Torsional levels of methacryloyl bromide

Let φ be the O–C–C–C(also bonded to H and H) dihedral angle of methacryloyl bromide (SMILES C=C(C)C(=O)Br). In cm⁻¹, on 2π-periodic functions,

H = −(d/dφ)F(d/dφ) + V, F = 0.456 + 0.005 cos φ + 0.019 cos 2φ,
V = 855 + 136 cos φ − 665 cos 2φ + 121 cos 3φ + 61 cos 4φ − 6 cos 5φ.

V was fitted to MP2/def2-TZVP energies along a relaxed scan (rms error 9 cm⁻¹), and F to the inverse reduced moment of inertia; the rounded numbers define H. Let E₀ < E₁ < … be the levels whose states are even in φ. Bound the ground level E₀ and the spacings above it, and find what they prove about the shape of methacryloyl bromide. All claims are about this model, not about experiment.

Bounds, including derived ones, the tabulated min U and any figure marked "at least", are rounded outwards (lower ones down, upper ones up). Percentages come from the printed numbers.

Between 0° and 180°, V peaks at 94° (1589.9). The well at 0° has V = 502.0000 and V″ = 609.0000, so its harmonic quantum is √(2·0.4800000·609.0000) = 24.1793 and its harmonic ground level 514.0897. The well at 180° has V = 0.0000 and V″ = 2759.000, so its harmonic quantum is √(2·0.4700000·2759.000) = 50.9260 and its harmonic ground level 25.4630.

For any S(φ), Barta's inequality with exp S gives E₀ ≥ min U, where U = V − (FS′)′ − FS′². A cosine series S makes U a polynomial in cos φ, whose minimum is checked by Sturm's theorem.

S = −54 cos φ gives U ≈ 204.0030 + 108.2440 cos φ − 28.1240 cos 2φ + 123.1060 cos 3φ + 74.8510 cos 4φ − 6.0000 cos 5φ, with the minima 99 at 54° and 25.3363 at 174°.

S = −55.39 cos φ − 0.35 cos 2φ gives a U with the minima 25.3698 at 56° and 25.3420 at 175°.

S = −52.3971664 cos φ + 3.6262808 cos 2φ + 1.42401095 cos 3φ gives a U with the minima 25.420508 at 167° and 25.420508 at 176°.

cosines in S | best min U found | distance to the upper bound 25.420513, relative to the zero-point energy 25.4 | time
1 | 25.336 | 0.33% | 80 ms
2 | 25.342 | 0.31% | 100 ms
3 | 25.420507 | 2.4×10⁻⁵% | 200 ms

Excited levels need another argument. Keep cos mφ for m ≤ M. Within the omitted waves H ≥ 0.436m², and only the first 5 of them couple back, so a finite matrix bounds every level from below. That floor passes E₅ only from m ≈ √(514.5/0.436) = 34.4. The upper ends are Ritz values, and the results after this table use M = 56. Rows that would repeat the one above are left out.

M | E₀ | E₅ | time
8 | [−167, 45] | [73, 938] | 9 ms
16 | [−76, 26] | [174, 571] | 20 ms
24 | [25.405, 25.422] | [316, 518] | 40 ms
32 | [25.420511, 25.420513] | [418, 515] | 40 ms
40 | [25.420512, 25.420513] | [514.537381, 514.537382] | 40 ms

In this table Barta's bound with 3 cosines is passed at M = 32. The lowest harmonic level, 25.4630, is too high by at least 0.042.

With E₁ in [126.9338, 126.9339], the spacing E₁ − E₀ is 101.51 to 101.52. The same truncation works in the other sector, where the bounds are subtracted before rounding. Among sin mφ, the lowest level is 50.819 to 50.820 above E₀. E₀ is about 1564.5 below the lowest peak, at 94°.

Which levels belong to the well at 0°? A Ritz vector's residual, over the certified distance to the neighbouring levels, bounds the error in any probability (Davis–Kahan), here by 3×10⁻⁷. The weights from 0° to 94°, with its symmetric images, are:

level | energy | weight
E₀ | [25.420512, 25.420513] | ≤ 0.001
E₁ | [126.9338, 126.9339] | ≤ 0.001
E₂ | [227.8427, 227.8428] | ≤ 0.001
E₃ | [327.9556, 327.9557] | ≤ 0.001
E₄ | [427.0902, 427.0903] | ≤ 0.001
E₅ | [514.537381, 514.537382] | ≥ 0.999

So E₅ is the first of these levels to lie mostly in that range, and it is below the well's rim, 1589.9. That conformer of methacryloyl bromide is 489.11 to 489.12 cm⁻¹ above the ground level. Against the well at 180°, the minima alone would say 502.00, and the harmonic levels 488.63.

Gaps and ratios use the printed bounds unless stated. Intermediate decimals and uncertified values are each rounded from full precision.